Building the Kantorovich potential of four electrons on 11 sites of a square lattice

A finite lattice model has four electrons, at most one per site. The sites are A (3,0), B (1,1), C (3,1), D (1,2), E (2,2), F (3,2), G (4,2), H (0,3), J (1,3), K (2,4), L (3,4):

        A
    B   C
    D E F G
  H J
      K L

The Coulomb pair energy 100/r is rounded to w = 100, 71, 50, 45, 35, 33, 32, 28, 25, 24, 24 at squared distances r² = 1, 2, 4, 5, 8, 9, 10, 13, 16, 17, 18. The mean occupations are ρ = A 0.3, B 0.2, C 0.5, D 0.3, E 0.5, F 0.9, G 0.5, H 0.1, J 0.2, K 0.2, L 0.3. A plan is a mixture of configurations (lists of occupied sites) with these means, and V is the least mean repulsion of any plan. No quantum state with these occupations has less.

The pair energies are
   B   C   D   E   F   G  H   J  K   L
A 45 100  35  45  50  45 24  28 24  25
B     50 100  71  45  32 45  50 32  28
C         45  71 100  71 28  35 32  33
D            100  50  33 71 100 45  35
E                100  50 45  71 50  45
F                    100 32  45 45  50
G                        24  32 35  45
H                           100 45  32
J                               71  45
K                                  100

Given any potential u on the sites, call a configuration's repulsion minus its sum of u its net energy. If c is the lowest of the 330 net energies, averaging gives V ≥ c + Σ u_i ρ_i. Start from the Hartree potential Σ_{j≠i} w_ij ρ_j, rounded: u = A 180, B 190, C 241, D 211, E 250, F 225, G 210, H 153, J 196, K 175, L 162. The lowest is CDGK, with c = 261 − 241 − 211 − 210 − 175 = −576, so V ≥ −576 + 846.4 = 270.4.

If every lowest configuration has at most k electrons in a set S, but ρ(S) > k, raising u on S by δ gains δ(ρ(S) − k), until a fuller configuration ties. Each step scans many sets for an S with a large gain. It lists the configurations that are lowest, then one that ties with them soonest and its present net energy. A site written twice counts double, and is raised by 2δ.
1. S = F has ρ = 0.9 but gets none from CDGK. ADFK has 1 there, at 249 − 180 − 211 − 225 − 175 = −542, so δ = 34. Now u = (180, 190, 241, 211, 250, 259, 210, 153, 196, 175, 162), c = −576, V ≥ 301.
2. S = BEFGL has ρ = 2.4 but gets 1 from ADFK, CDGK. ADFL has 2 there, at 245 − 180 − 211 − 259 − 162 = −567, so δ = 9. Now u = (180, 199, 241, 211, 259, 268, 219, 153, 196, 175, 171), c = −585, V ≥ 313.6.
3. S = EF has ρ = 1.4 but gets at most 1 from ADFK, ADFL, BCGJ, CDGK, CEGJ, CEGK. AEFK has 2 there, at 314 − 180 − 259 − 268 − 175 = −568, so δ = 17. Now u = (180, 199, 241, 211, 276, 285, 219, 153, 196, 175, 171), c = −602, V ≥ 320.4.
4. S = ACFG has ρ = 2.2 but gets 2 from ADFK, ADFL, AEFK, CEGJ, CEGK. ADFG has 3 there, at 313 − 180 − 211 − 285 − 219 = −582, so δ = 20. Now u = (200, 199, 261, 211, 276, 305, 239, 153, 196, 175, 171), c = −642, V ≥ 324.4.
5. S = CF has ρ = 1.4 but gets 1 from ADFG, ADFK, ADFL, AEFK, CEGJ, CEGK. BCFJ has 2 there, at 325 − 199 − 261 − 305 − 196 = −636, so δ = 6. Now u = (200, 199, 267, 211, 276, 311, 239, 153, 196, 175, 171), c = −648, V ≥ 326.8.
6. S = BEFGL has ρ = 2.4 but gets at most 2 from ADFG, ADFK, ADFL, AEFK, BCFJ, BCFK, CEGJ, CEGK. AEFL has 3 there, at 315 − 200 − 276 − 311 − 171 = −643, so δ = 5. Now u = (200, 204, 267, 211, 281, 316, 244, 153, 196, 175, 176), c = −658, V ≥ 328.8.
7. S = BEFGH has ρ = 2.2 but gets at most 2 from ADFG, ADFL, AEFK, AEFL, BCFJ, BCFK, CEGJ, CEGK. BFGJ has 3 there, at 304 − 204 − 316 − 244 − 196 = −656, so δ = 2. Now u = (200, 206, 267, 211, 283, 318, 246, 155, 196, 175, 176), c = −662, V ≥ 329.2.
8. S = CDEF has ρ = 2.2 but gets at most 2 from ADFG, AEFK, AEFL, BCFJ, BCFK, BFGJ, CEGH, CEGJ, CEGK. CDFL has 3 there, at 313 − 267 − 211 − 318 − 176 = −659, so δ = 3. Now u = (200, 206, 270, 214, 286, 321, 246, 155, 196, 175, 176), c = −668, V ≥ 329.8.
9. S = FGHJKL has ρ = 2.2 but gets 2 from ADFG, AEFK, AEFL, BCFJ, BCFK, CDFL, CEGH, CEGJ, CEGK. BFGJ has 3 there, at 304 − 206 − 321 − 246 − 196 = −665, so δ = 3. Now u = (200, 206, 270, 214, 286, 324, 249, 158, 199, 178, 179), c = −674, V ≥ 330.4.
10. S = CEFFG has ρ = 3.3 but gets 3 from ADFG, AEFK, AEFL, BCFJ, BCFK, BFGJ, CDFL, CEGH, CEGJ, CEGK. AEFG has 4 there, at 390 − 200 − 286 − 324 − 249 = −669, so δ = 5. Now u = (200, 206, 275, 214, 291, 334, 254, 158, 199, 178, 179), c = −689, V ≥ 331.9.
11. S = CDEFFGHJK has ρ = 4.1 but gets at most 4 from ADFG, AEFG, AEFK, AEFL, BCFJ, BCFK, BFGJ, CDFL, CEGH, CEGJ, CEGK. EFGH has 5 there, at 351 − 291 − 334 − 254 − 158 = −686, so δ = 3. Now u = (200, 206, 278, 217, 294, 340, 257, 161, 202, 181, 179), c = −701, V ≥ 332.2.

The lowest configurations can now be mixed into ρ, and such a plan attains the bound:
probability | configuration | repulsion | sum of u
0.3 | CDFL | 45 + 100 + 33 + 50 + 35 + 50 = 313 | 1014
0.2 | AEFG | 45 + 50 + 45 + 100 + 50 + 100 = 390 | 1091
0.1 | AEFK | 45 + 50 + 24 + 100 + 50 + 45 = 314 | 1015
0.1 | BCFJ | 50 + 45 + 50 + 100 + 35 + 45 = 325 | 1026
0.1 | BFGJ | 45 + 32 + 50 + 100 + 45 + 32 = 304 | 1005
0.1 | CEGK | 71 + 71 + 32 + 50 + 50 + 35 = 309 | 1010
0.1 | EFGH | 100 + 50 + 45 + 100 + 32 + 24 = 351 | 1052
Hence V = 0.3·313 + 0.2·390 + 0.1·314 + 0.1·325 + 0.1·304 + 0.1·309 + 0.1·351 = 332.2, which is 90.96 below the mean field, Σ_{i<j} w_ij ρ_i ρ_j = 423.16. Relative to that 90.96, the gap was 68% initially, 13% after step 3, 3.7% after step 6, 2.0% after step 9 and 0.33% after step 10.

Other starting points would have given:
trial potential | u, rounded | lowest | V ≥ | gap
zero | 0, 0, 0, 0, 0, 0, 0, 0, 0, 0, 0 | AGHL | 195 | 151%
the Fermi–Amaldi potential, 3/4 of Σ_{j≠i} w_ij ρ_j | 135, 142, 180, 158, 188, 169, 157, 115, 147, 131, 122 | CDGK | 269.6 | 69%
the potential of ρ less the one unit of charge nearest the site (its own first) | 120, 124, 191, 141, 200, 215, 160, 94, 127, 116, 117 | CEGK | 307.2 | 27%